First stop band of a dielectric stack of four layers

An infinite stack of period 1 has thicknesses d = 0.5, 0.2, 0.1 and 0.2 and permittivities ε = 4, 3, 12 and 3. Let ν be the period over the vacuum wavelength, and λ = (2πν)². At normal incidence −(p u′)′ = λ w u, with p = 1 and w = ε. Bound the edges ν₁ and ν₂ of the first gap.

Bounds are rounded outwards (lower ones down, upper ones up). Percentages come from the printed numbers, and those after “at least” are rounded down.

The edges are the two lowest antiperiodic eigenvalues λⱼ = 1/xⱼ, and by Hadamard's theorem the period's transfer matrix has (2 + tr T)/4 = Π(1 − λxⱼ). A layer with r = d/p, m = wd and φ² = λrm multiplies (u, pu′) by [[cos φ, r sin φ/φ], [−λm sin φ/φ, cos φ]]. The running product T is a power series with exact rational coefficients, shown here cut short and rounded:

through layer | r | m | T₁₁ | T₁₂ | T₂₁ | T₂₂
1 | 0.5 | 2 | 1 − 0.5λ + 0.041667λ² | 0.5 − 0.083333λ | −2λ + 0.33333λ² | 1 − 0.5λ + 0.041667λ²
2 | 0.2 | 0.6 | 1 − 0.96λ + 0.14693λ² | 0.7 − 0.21733λ | −2.6λ + 0.76533λ² | 1 − 0.86λ + 0.12827λ²
3 | 0.1 | 1.2 | 1 − 1.28λ + 0.28687λ² | 0.8 − 0.34733λ | −3.8λ + 2.0973λ² | 1 − 1.76λ + 0.45807λ²
4 | 0.2 | 0.6 | 1 − 2.1λ + 0.79893λ² | 1 − 0.75133λ | −4.4λ + 3.1053λ² | 1 − 2.3λ + 0.78227λ²

The full, unrounded product has
(2 + tr T)/4 ≈ 1 − 1.1 λ + 0.39530000 λ² − 0.055731111 λ³ + 0.0041694494 λ⁴ − 0.00019327648 λ⁵ + …

The xⱼ are the Green's operator's eigenvalues, all positive, and Newton's identities give its traces sₙ = Σ xⱼⁿ:
s₁ = Σr Σm/4 = 1×4.4/4 = 1.1
s₂ ≈ 1.1 s₁ − 0.39530000 × 2 ≈ 0.41940000
s₃ ≈ 1.1 s₂ − 0.39530000 s₁ + 0.055731111 × 3 ≈ 0.19370333
s₄ ≈ 1.1 s₃ − 0.39530000 s₂ + 0.055731111 s₁ − 0.0041694494 × 4 ≈ 0.091911268
s₅ ≈ 1.1 s₄ − 0.39530000 s₃ + 0.055731111 s₂ − 0.0041694494 s₁ + 0.00019327648 × 5 ≈ 0.044285084

Since x₁ ≤ s₁, ν₁ ≥ 0.151 (Lyapunov, Krein). The ratio sₙ/sₙ₋₁ bounds x₁ from below, being a weighted mean of the xⱼ. Likewise the roots of (s₃ − xs₂)(s₅ − xs₄) = (s₄ − xs₃)² are Ritz values, and bound x₁ and x₂ from below. From these s₂ to s₅, x² − 0.7496992x + 0.1271053 ≈ 0, so x₁ ≥ 0.49063 and x₂ ≥ 0.259. Each leaves less of s₅ for the other: x₁⁵ + x₂⁵ ≤ s₅, with x₂ ≤ x₁, gives x₁ ≤ 0.53326 and x₂ ≤ 0.437. The exact traces confirm all four. Without rounding, in terms of ν = 1/(2π√x), and ending at other traces, against a true gap of about 0.033013 (uncertified, from the roots of 2 + tr T):

last trace | ν₁ | ν₂ | share of the gap proved
1 | ≥ 0.151 | ≥ 0.214 | none
2 | [0.197, 0.258] | ≥ 0.235 | none
3 | [0.209, 0.235] | ≥ 0.235 | none
4 | [0.214, 0.231] | [0.237, 0.662] | 18.2%
5 | [0.2179, 0.2273] | [0.240, 0.313] | 38.5%
6 | [0.2213, 0.2234] | [0.249, 0.262] | 77.5%
7 | [0.22217, 0.22241] | [0.2543, 0.2562] | 96.6%
8 | [0.222269, 0.222293] | [0.25515, 0.25541] | 99.5%
9 | [0.2222784, 0.2222810] | [0.255273, 0.255308] | 99.9%

Nine traces take 35 ms and forbid 0.2222810 < ν < 0.255273, a band 14% as wide as its central frequency. By their upper bounds, the two edges supply at least 46% and 35% of s₁, and 69% and 30% of s₃. The travel time is Σ√(rm) ≈ 1.00 + 0.346 + 0.346 + 0.346, so Bragg's condition gives ν ≈ 0.245, inside the gap.